Where Temple's bound loses for ¹A₁, ³A₁ and ³B₂ in BH₃⁶⁺ (60° rhombus, R = 1.25 bohr)

Two electrons move in the continuum around fixed nuclei: H(1), B, H(2) and H(3) go round a rhombus of side R, whose angle at H(1) is 60°, where R = 1.25. In atomic units Ĥ = h₁ + h₂ + 1/r₁₂, with h = −∇²/2 − 1/r_H(1) − 5/r_B − 1/r_H(2) − 1/r_H(3). Energies omit the nuclear repulsion, 2·1/1.25 + 3·5/1.25 + 1/2.165 ≈ 14.062. The point group is C2v, with H(1) at (0, 1.08, −0.31), B at (0, 0, 0.31), H(2) at (0, −1.08, −0.31) and H(3) at (0, 0, −0.94). In each of the sectors ¹A₁ (totally symmetric), ³A₁ and ³B₂ (transforming like y), the levels are E₀ ≤ E₁ ≤ …, with each multiplet counted once. How is a trial function's residual spread over kinetic energy, and what does weighting it gain?

Bounds are rounded outwards (lower ones and ρ down, upper ones up), and gaps and percentages come from the printed numbers. Gaps, w and w·m are rounded up, and shares of ‖r‖² down.

Certified lower bounds on the levels of h include −14.908 (1a₁), −6.230 (2a₁), −5.741 (1b₂), −4.931 (3a₁), −3.708 (4a₁), −3.571 (2b₂) and −2.869 (3b₂). Their sums bound the levels of Ĥ, as the repulsion is positive. Bazley's projection, 1/r₁₂ ≥ (Q r₁₂ Q)⁻¹ with Q spanned by the pairs of 37 orbitals, restores part of it:

sector | some low configurations without repulsion | Bazley's E₀ ≥ | Bazley's E₁ ≥
¹A₁ | (1a₁)² −29.816, 1a₁ 2a₁ −21.138, 1a₁ 3a₁ −19.839 | −27.131 | −20.018
³A₁ | 1a₁ 2a₁ −21.138, 1a₁ 3a₁ −19.839, 1a₁ 4a₁ −18.616 | −20.137 | −18.831
³B₂ | 1a₁ 1b₂ −20.649, 1a₁ 2b₂ −18.479, 1a₁ 3b₂ −17.777 | −19.594 | −17.706

For a normalized ψ of K symmetrized correlated Gaussians, λ = ⟨Ĥ⟩ is an upper bound and r = (Ĥ − λ)ψ is the residual. If λ < ρ ≤ E₁, then (Ĥ − E₀)(Ĥ − ρ) ≥ 0, which gives Temple's E₀ ≥ λ − ‖r‖²/(ρ − λ). Even with half its kinetic energy, h is certified to stay above −30. So with T the electrons' kinetic energy and any s > 0, Ĥ + c ≥ (T + s)/2 for c = 60 + s/2. Dividing the product by Ĥ + c discounts the residual's short wavelengths, and gives the weighted bound E₀ ≥ λ − μ(ρ + c)/(ρ − λ) for a certified μ ≥ 2⟨r|(T + s)⁻¹|r⟩. Both norms are rounded up far enough to cover the rounding of λ.

Both norms come from m(t) = ⟨r|exp(−tT)|r⟩, in which kinetic energies above about 1/t are damped: ‖r‖² = m(0), and μ must be at least 2∫exp(−st)m(t)dt over t > 0. That integrand is convex, so trapezoids overestimate it, and any μ ≥ Σ w·m will do. The weight w is exp(−st) times the lengths of the intervals beside t, with 2/s for the unbounded one. Each sector's first table has m for several bases, and that sum for the largest, all rounded up. Its second compares some smaller bases' gaps with their error, estimated by the height δ of their λ above the best one.

¹A₁ has ρ = −20.018, s = 20 and c = 70:

t | m, K = 8 | m, K = 32 | m, K = 128 | w | w·m
0 | 97.9 | 14.6 | 3.31 | 5.00×10⁻⁸ | 1.66×10⁻⁷
5×10⁻⁸ | not computed | not computed | 0.852 | 2.00×10⁻⁷ | 1.71×10⁻⁷
2×10⁻⁷ | not computed | not computed | 0.216 | 9.50×10⁻⁷ | 2.06×10⁻⁷
1×10⁻⁶ | not computed | not computed | 0.0392 | 4.80×10⁻⁶ | 1.89×10⁻⁷
5×10⁻⁶ | not computed | 1.05 | 0.00891 | 1.90×10⁻⁵ | 1.70×10⁻⁷
2×10⁻⁵ | 44.3 | 0.378 | 0.00319 | 9.50×10⁻⁵ | 3.04×10⁻⁷
0.0001 | 15.3 | 0.117 | 0.000938 | 0.000480 | 4.51×10⁻⁷
0.0005 | 3.25 | 0.0344 | 0.000251 | 0.00189 | 4.75×10⁻⁷
0.002 | 0.869 | 0.0118 | 7.01×10⁻⁵ | 0.00913 | 6.41×10⁻⁷
0.01 | 0.135 | 0.00285 | 1.09×10⁻⁵ | 0.0393 | 4.29×10⁻⁷
0.05 | 0.0233 | 0.000395 | 1.24×10⁻⁶ | 0.0516 | 6.40×10⁻⁸

The sum is at most 3.27×10⁻⁶. With μ = 3.27×10⁻⁶ and λ = −26.8483746 the gap is 3.27×10⁻⁶·49.982/6.8303746 ≤ 0.0000240, against Temple's 3.31/6.8303746 ≤ 0.485. So E₀ ∈ [−26.8483986, −26.8483746].

K | λ | δ | ‖r‖² | μ | Temple gap/δ | weighted gap/δ
2 | −26.318 | 0.530 | 299 | 1.10 | 90 | 16
4 | −26.713 | 0.135 | 207 | 0.295 | 229 | 16
8 | −26.833 | 0.0154 | 97.9 | 0.0342 | 933 | 16
16 | −26.8461 | 0.00227 | 27.2 | 0.00389 | 1755 | 13
32 | −26.84817 | 0.000205 | 14.6 | 0.000492 | 10427 | 18

³A₁ has ρ = −18.831, s = 20 and c = 70:

t | m, K = 16 | m, K = 64 | m, K = 256 | w | w·m
0 | 47.6 | 9.03 | 2.59 | 2.00×10⁻⁷ | 5.18×10⁻⁷
2×10⁻⁷ | not computed | not computed | 0.291 | 1.00×10⁻⁶ | 2.91×10⁻⁷
1×10⁻⁶ | not computed | not computed | 0.0482 | 4.80×10⁻⁶ | 2.32×10⁻⁷
5×10⁻⁶ | not computed | 0.993 | 0.0136 | 1.90×10⁻⁵ | 2.59×10⁻⁷
2×10⁻⁵ | 17.6 | 0.443 | 0.00527 | 9.50×10⁻⁵ | 5.01×10⁻⁷
0.0001 | 5.69 | 0.138 | 0.00210 | 0.000480 | 1.01×10⁻⁶
0.0005 | 2.00 | 0.0408 | 0.000847 | 0.00189 | 1.61×10⁻⁶
0.002 | 0.873 | 0.0120 | 0.000314 | 0.00913 | 2.87×10⁻⁶
0.01 | 0.237 | 0.00275 | 7.07×10⁻⁵ | 0.0393 | 2.78×10⁻⁶
0.05 | 0.0295 | 0.000507 | 8.80×10⁻⁶ | 0.0516 | 4.55×10⁻⁷

The sum is at most 1.06×10⁻⁵. With μ = 1.06×10⁻⁵ and λ = −20.119313 the gap is 1.06×10⁻⁵·51.169/1.288313 ≤ 0.000422, against Temple's 2.59/1.288313 ≤ 2.02. So E₀ ∈ [−20.119735, −20.119313].

K | λ | δ | ‖r‖² | μ | Temple gap/δ | weighted gap/δ
2 | −19.606 | 0.513 | 190 | 0.819 | 478 | 105
4 | −19.936 | 0.183 | 89.5 | 0.129 | 443 | 33
8 | −20.050 | 0.0693 | 95.6 | 0.106 | 1132 | 64
16 | −20.103 | 0.0163 | 47.6 | 0.0280 | 2296 | 69

³B₂ has ρ = −17.706, s = 20 and c = 70:

t | m, K = 16 | m, K = 64 | m, K = 256 | w | w·m
0 | 31.2 | 5.49 | 2.15 | 2.00×10⁻⁷ | 4.30×10⁻⁷
2×10⁻⁷ | not computed | not computed | 0.185 | 1.00×10⁻⁶ | 1.85×10⁻⁷
1×10⁻⁶ | not computed | not computed | 0.0209 | 4.80×10⁻⁶ | 1.01×10⁻⁷
5×10⁻⁶ | not computed | 0.372 | 0.00570 | 1.90×10⁻⁵ | 1.09×10⁻⁷
2×10⁻⁵ | 7.17 | 0.165 | 0.00264 | 9.50×10⁻⁵ | 2.51×10⁻⁷
0.0001 | 2.37 | 0.0483 | 0.00113 | 0.000480 | 5.43×10⁻⁷
0.0005 | 0.995 | 0.0138 | 0.000431 | 0.00189 | 8.15×10⁻⁷
0.002 | 0.352 | 0.00489 | 0.000164 | 0.00913 | 1.50×10⁻⁶
0.01 | 0.0862 | 0.00135 | 4.16×10⁻⁵ | 0.0393 | 1.64×10⁻⁶
0.05 | 0.0166 | 0.000227 | 5.63×10⁻⁶ | 0.0516 | 2.91×10⁻⁷

The sum is at most 5.87×10⁻⁶. With μ = 5.87×10⁻⁶ and λ = −19.570580 the gap is 5.87×10⁻⁶·52.294/1.864580 ≤ 0.000165, against Temple's 2.15/1.864580 ≤ 1.16. So E₀ ∈ [−19.570745, −19.570580].

K | λ | δ | ‖r‖² | μ | Temple gap/δ | weighted gap/δ
2 | −19.074 | 0.497 | 177 | 0.807 | 260 | 62
4 | −19.423 | 0.148 | 126 | 0.229 | 496 | 47
8 | −19.537 | 0.0336 | 61.5 | 0.0517 | 1000 | 44

At most 2.72 m(t) of ‖r‖² can lie at kinetic energies T < 1/t, so the rest lies higher. That share is shown for the largest basis, using a lower bound on its ‖r‖². The table also gives the factors by which the error and the two norms fall as K grows, and the enclosure's width relative to the ionization energy (the ion's ground energy, from a separate trial function, less this level's upper bound: −14.906 + 26.848 = 11.942 for ¹A₁, −14.906 + 20.119 = 5.213 for ³A₁, −14.906 + 19.570 = 4.664 for ³B₂).

sector | share of ‖r‖² | K | δ falls by | μ by | ‖r‖² by | width | seconds for the largest basis
¹A₁ | 1 − 2.72·0.216/3.30 ≥ 82% at T > 5000000 | 8 → 32 | 75 | 70 | 6.7 | 0.00020% | 29
³A₁ | 1 − 2.72·0.0482/2.58 ≥ 94% at T > 1000000 | 4 → 16 | 11 | 4.6 | 1.9 | 0.0081% | 90
³B₂ | 1 − 2.72·0.185/2.14 ≥ 76% at T > 5000000 | 2 → 8 | 15 | 16 | 2.9 | 0.0035% | 81